Delsarte–Yudin bounds for 117 pure states on ℂP⁶ with the Riesz repulsion 1/r^(3/2)

N = 117 pure states of a system with 7 levels act as classical particles. Unit vectors x and y have the distance r = √(1 − |⟨x,y⟩|²). The energy E sums 1/r^(3/2) over all 6786 pairs, and E₀ is its minimum.

Bounds are rounded outwards (lower ones down, upper ones up). Gaps come from the printed bounds.

With t = |⟨x,y⟩|², a pair has f(t) = 1/(1 − t)^(3/4). The zonal polynomials of ℂP⁶ are P₁ = (7t − 1)/6, P₂ = (36t² − 16t + 1)/21, P₃ = (165t³ − 135t² + 27t − 1)/56, P₄ = (715t⁴ − 880t³ + 330t² − 40t + 1)/126, … By the addition theorem, each structure factor S_k = 1 + (2/117) Σ_pairs P_k(t) is a sum of squares. For h = Σ c_k P_k,
E = 6844.5 c₀ − 58.5 h(1) + Σ_pairs (f − h) + 58.5 Σ_(k≥1) c_k S_k,
so E₀ ≥ 6844.5 c₀ − 58.5 h(1) if h ≤ f and c₁, c₂, … ≥ 0.

Where should h touch f? The uniform moments are ⟨t^j⟩ = 1/7, 1/28, 1/84, … If S₁ to S_m vanished, a particle's 116 partners would have Σ t^j = 117⟨t^j⟩ − 1 = 110/7, 89/28, 11/28, … up to j = m. Rule m, the Gauss or Radau quadrature for these sums, puts w partners at each root t of a polynomial. As f's derivatives are nonnegative, its Hermite interpolant there is an h ≤ f. Each has c_k ≥ 0, and proves E₀ ≥ 58.5 Σ w f. The last column is the rule's own 1 + Σ w P_(m+1)(t), which no real configuration can make negative. All entries are calculated from the unrounded t and w.
m | polynomial | t (w) | f(t) | lower bound | S_(m+1)
1 | 406t − 55 | 0.135 (116) | 1.115 | 7568.8 | −1.8
2 | t(440t − 89) | 0 (38.31), 0.202 (77.69) | 1.000, 1.185 | 7625.43 | 0.74
At m = 3, 2448t² + 88t − 79 has a root outside (0, 1). Rule 2 has S₄ = 1.5, S₅ = 0.67, S₆ = 1.1, S₇ = 0.97, S₈ = 1.0, and nothing negative up to k = 14, so by duality those degrees add nothing.

For an explicit h of degree 2, round the nodes to 0, 0.2, 0.2 (doubled where h is tangent). Calculated unrounded and shown to 6 decimals, f's divided differences are
order 0: 1, 1.182177, 1.182177
order 1: 0.910885, 1.108291
order 2: 0.987029
h = 1 + 0.910885t + 0.987029t(t − 0.2)
= 1 + 0.713479t + 0.987029t²
= 1.137177 + 0.987565 P₁ + 0.575767 P₂.
Here f − h = t(t − 0.2)² f⁽³⁾(ξ)/6 ≥ 0, h(1) = 2.700509 and E₀ ≥ 7625.4.

The best of 119 numerical descents has, numerically, 117 inequivalent sites, with t from 2×10⁻⁶ to 0.327. Its verified energy gives 7625.43 ≤ E₀ ≤ 7629.74. Random positions average 7755.4, so the correlation energy (the amount that the upper bound saves) is 125.7. Relative to the correlation energy, the gap is 48% at degree 1 and 3.4% at 2.

Of the remaining gap of 4.31, Σ (f − h) supplies 97.3% (all shares are uncertified, and from unrounded values). Here the trial's pairs are assigned to the relaxed optimum's nearest shell in t:
r | partners, relaxed | partners, trial | share of gap
0.893 | 77.7 | 68.31 | 52.5%
1.000 | 38.3 | 47.69 | 44.8%
The S_k supply 2.7%. Forbidding P_k at degree 2 adds the last column to the relative gap. A 0 means zero within the solvers' tolerance.
k | c_k | relaxed S_k | trial S_k | share of gap | loss
1 | 0.989 | 0 | 1.6×10⁻⁵ | under 0.1% | 668%
2 | 0.579 | 0 | 0.0034 | 2.7% | 45%

No slack term can exceed the gap, so a ground state has every r ≥ 0.27 (by interval bounds on the last f − h; the trial's least is 0.821) and S₁ ≤ 4.31/(58.5c₁) ≤ 0.075.